A wire with seven sharp bends

A hard-walled strip of width 1 has mitred corners. Its centre line comes from infinity, turns 105° left at A, runs 2, turns 120° right at B, runs 2, turns 45° right at C, runs 2, turns 135° left at D, runs 4, turns 45° right at E, runs 3, turns 60° right at F, runs 1, turns 60° left at G, and goes on for ever. Bound the eigenvalues λₙ of −∇² below the continuum's edge π².

Bounds are rounded outwards (lower ones down, upper ones up), and the sector's radius is rounded down. Gaps and binding energies come from the printed numbers.

A 45° sector of radius 2.613 fits into the outer corner at D, out to the inner corner. The first zero of J₄ is below 7.589, so λ₁ ≤ (7.589/2.613)² ≤ 8.436, which is already below the edge.

Let the two leads start 1/4 beyond the first and last inner corners. Cut each lead off. A hard wall at the cut raises the levels. A Robin wall with the coefficient κ = √(t − ε), where t is that lead's threshold, can only lower any level that lies below the energy ε. With ε at the edge, finite elements (Lehmann–Goerisch from below, Ritz from above) bracket the count:

lead kept, in widths | Robin levels ≥ | hard levels ≤ | count | time
0 | 6.967, 7.585, 8.780, 9.252, 9.989 | 6.969, 7.818, 9.803, 10.15 | 3 to 4 | 0.6 s
1/2 | 6.967, 7.692, 8.972, 9.372, 9.985 | 6.969, 7.748, 9.429, 9.677, 10.11 | 4 | 0.7 s
3/2 | 6.967, 7.718, 9.100, 9.457, 9.977 | 6.969, 7.724, 9.176, 9.544, 10.03 | 4 | 0.9 s

Putting ε at each level gives the lower bounds below, and trial tails that decay at the rate κ give the upper ones. Binding is the edge minus the upper bound.

n | κ | lower | upper | binding/edge | gap/binding
1 | 1.703 | 6.96781 | 6.96841 | 29.4% | 0.021%
2 | 1.465 | 7.7201 | 7.7213 | 21.8% | 0.056%
3 | 0.8563 | 9.1340 | 9.1358 | 7.43% | 0.25%
4 | 0.6114 | 9.49553 | 9.49560 | 3.79% | 0.019%

So exactly four levels lie below the edge. By the same method, a lone bend has its lowest level in [9.8208, 9.8210] at 45°, [9.7195, 9.7199] at 60°, [8.6429, 8.6454] at 105°, [7.9131, 7.9186] at 120° and [6.9769, 6.9784] at 135°. So by the upper bounds λ₁ binds 1.00 times as strongly as the sharpest bend alone. The table gives the trial probabilities (uncertified).

n | AB | BC | CD | DE | EF | FG | both ends
1 | 0.1% | 0.9% | 49.6% | 49.4% | <0.1% | <0.1% | <0.1%
2 | 52.8% | 37.4% | 0.4% | 0.3% | <0.1% | <0.1% | 9.1%
3 | 30.1% | 17.7% | 0.7% | 0.2% | <0.1% | <0.1% | 51.3%
4 | <0.1% | <0.1% | <0.1% | 1.7% | 33.6% | 33.2% | 31.5%